Effective mass along ∇z from the ground state's density, in a base-centred orthorhombic lattice with space group Amm2

In the infinite continuum, H = −∇² + (∇²√ρ)/√ρ has ground state √ρ, where

ρ = 1 + 0.3 C₁ + 0.4 C₂ − 0.3 C₃
C₁ = cos x
C₂ = cos y cos z
C₃ = cos x cos y sin z

The coordinates are the phases of the reciprocal basis vectors, in which ∇² = ∂x² + 1.5∂y² + 0.5∂z². For small k along ∇z the lowest band is φ|k|². Bound φ = m/m*, which is also a mean-field condensate's superfluid fraction at this density.

Bounds are rounded outwards (lower ones down, upper ones up). Percentages come from the printed numbers.

For periodic u, the state √ρ exp(iκ(z + u)) has energy κ²J, where J = ⟨ρ|∇(z + u)|²⟩ is a mean over the cell. The best u is exact to order κ², so φ = min J/0.5. Subdividing the cell proves 0.19 ≤ ρ ≤ 1.81, so φ ≥ 0.19. By Cauchy–Schwarz, any conserved current also gives a lower bound. A uniform one gives φ ≥ 1/⟨1/ρ⟩ ≥ 0.87, and straight streamlines (Leggett) the mean of each line's harmonic mean, φ ≥ 0.94. At fixed z, ρ averages to 1, so no u(z) improves on φ ≤ 1.

Any u has a residual r = ∇·ρ∇(z + u), and correcting it would lower J by exactly ⟨r (−∇·ρ∇)⁻¹ r⟩. Replacing ρ there by its extremes puts the minimum between J − R/0.19 and J − R/1.81, where R = ⟨r (−∇²)⁻¹ r⟩. These 13 waves are needed, with −∇²f = tf:

wave | t | mean square
f₁ = cos y sin z | 2 | 1/4
f₂ = cos x cos y cos z | 3 | 1/8
f₃ = cos x | 1 | 1/2
f₄ = cos y cos z | 2 | 1/4
f₅ = sin 2z | 2 | 1/2
f₆ = cos x cos y sin z | 3 | 1/8
f₇ = cos x cos 2z | 3 | 1/4
f₈ = cos 2x cos y cos z | 6 | 1/8
f₉ = cos 2x sin 2z | 6 | 1/4
f₁₀ = cos x cos 2y | 7 | 1/4
f₁₁ = cos 2y sin 2z | 8 | 1/4
f₁₂ = cos x cos 2y cos 2z | 9 | 1/8
f₁₃ = cos 2x cos 2y sin 2z | 12 | 1/8

∇z·∇C₁ = 0, ∇z·∇C₂ = −0.5 f₁ and ∇z·∇C₃ = 0.5 f₂. So u = 0 has r = −0.2 f₁ − 0.15 f₂ and R = 0.2²×(1/4)/2 + 0.15²×(1/8)/3 ≈ 0.005938, giving 0.937 ≤ φ ≤ 0.994, which gains nothing from below. Next vary u in f₁ and f₂.

−∇·(C₁∇f₁) = 2 f₆
−∇·(C₂∇f₁) = (1/4) f₅ + f₁₁
−∇·(C₃∇f₁) = −(1/4) f₇ + (3/4) f₁₀ − f₁₂
−∇·(C₁∇f₂) = f₄ + 2 f₈
−∇·(C₂∇f₂) = (1/4) f₃ + (1/2) f₇ + f₁₀ + (5/4) f₁₂
−∇·(C₃∇f₂) = (1/8) f₅ + (3/8) f₉ + (1/2) f₁₁ + (3/4) f₁₃

With coefficients c₁ and c₂, J = 0.5 + 0.1 c₁ + 0.0375 c₂ + 0.5 c₁² + 0.375 c₂². Near its minimum, u = −0.1 f₁ − 0.05 f₂ has J ≈ 0.49406 and
r = 0.005 f₃ + 0.015 f₄ + 0.008125 f₅ + 0.06 f₆ + 0.0175 f₇ + 0.03 f₈ − 0.005625 f₉ − 0.0025 f₁₀ + 0.0325 f₁₁ + 0.055 f₁₂ − 0.01125 f₁₃.
Then R ≈ 0.000329 (its largest parts being 46% from f₆, 13% from f₁₂ and 10% from f₁₁), so 0.9846 ≤ φ ≤ 0.9878. The best u has the symmetry of ∇z·∇ρ, and all such waves up to a cutoff give:

symmetrized waves in u | J/0.5 ≤ | φ ≥ | φ ≤ | width/(1 − φ) | time
9 with t ≤ 3 | 0.9877 | 0.9864 | 0.9876 | 9.5% | 1 ms
24 with t ≤ 8 | 0.98750 | 0.98683 | 0.98743 | 4.7% | 1 ms
55 with t ≤ 15 | 0.987347 | 0.987318 | 0.987344 | 0.21% | 2 ms
125 with t ≤ 28 | 0.9873393 | 0.9873377 | 0.9873391 | 0.011% | 3 ms
284 with t ≤ 51 | 0.98733880 | 0.98733874 | 0.98733879 | 0.00039% | 7 ms

So 1.01282357 ≤ m*/m ≤ 1.01282363. Second order in ρ − 1 gives 1 − 0.005938/0.5, which is provably too high, by about 6.2% of 1 − φ. Along ∇x, φ lies in [0.9484, 0.9485], so that direction is heavier. Along ∇y, φ lies in [0.9615, 0.9616], so that direction is heavier.

Changing the modulation gives:

ρ | second order | certified φ
1 + 0.15 C₁ + 0.2 C₂ − 0.15 C₃ | 0.9970 | [0.9969, 0.9970]
1 + 0.4 C₂ − 0.3 C₃ | 0.9881 | [0.9878, 0.9879]
1 + 0.3 C₁ − 0.3 C₃ | 0.9981 | [0.9980, 0.9981]
1 + 0.3 C₁ + 0.4 C₂ | 0.9900 | [0.9894, 0.9895]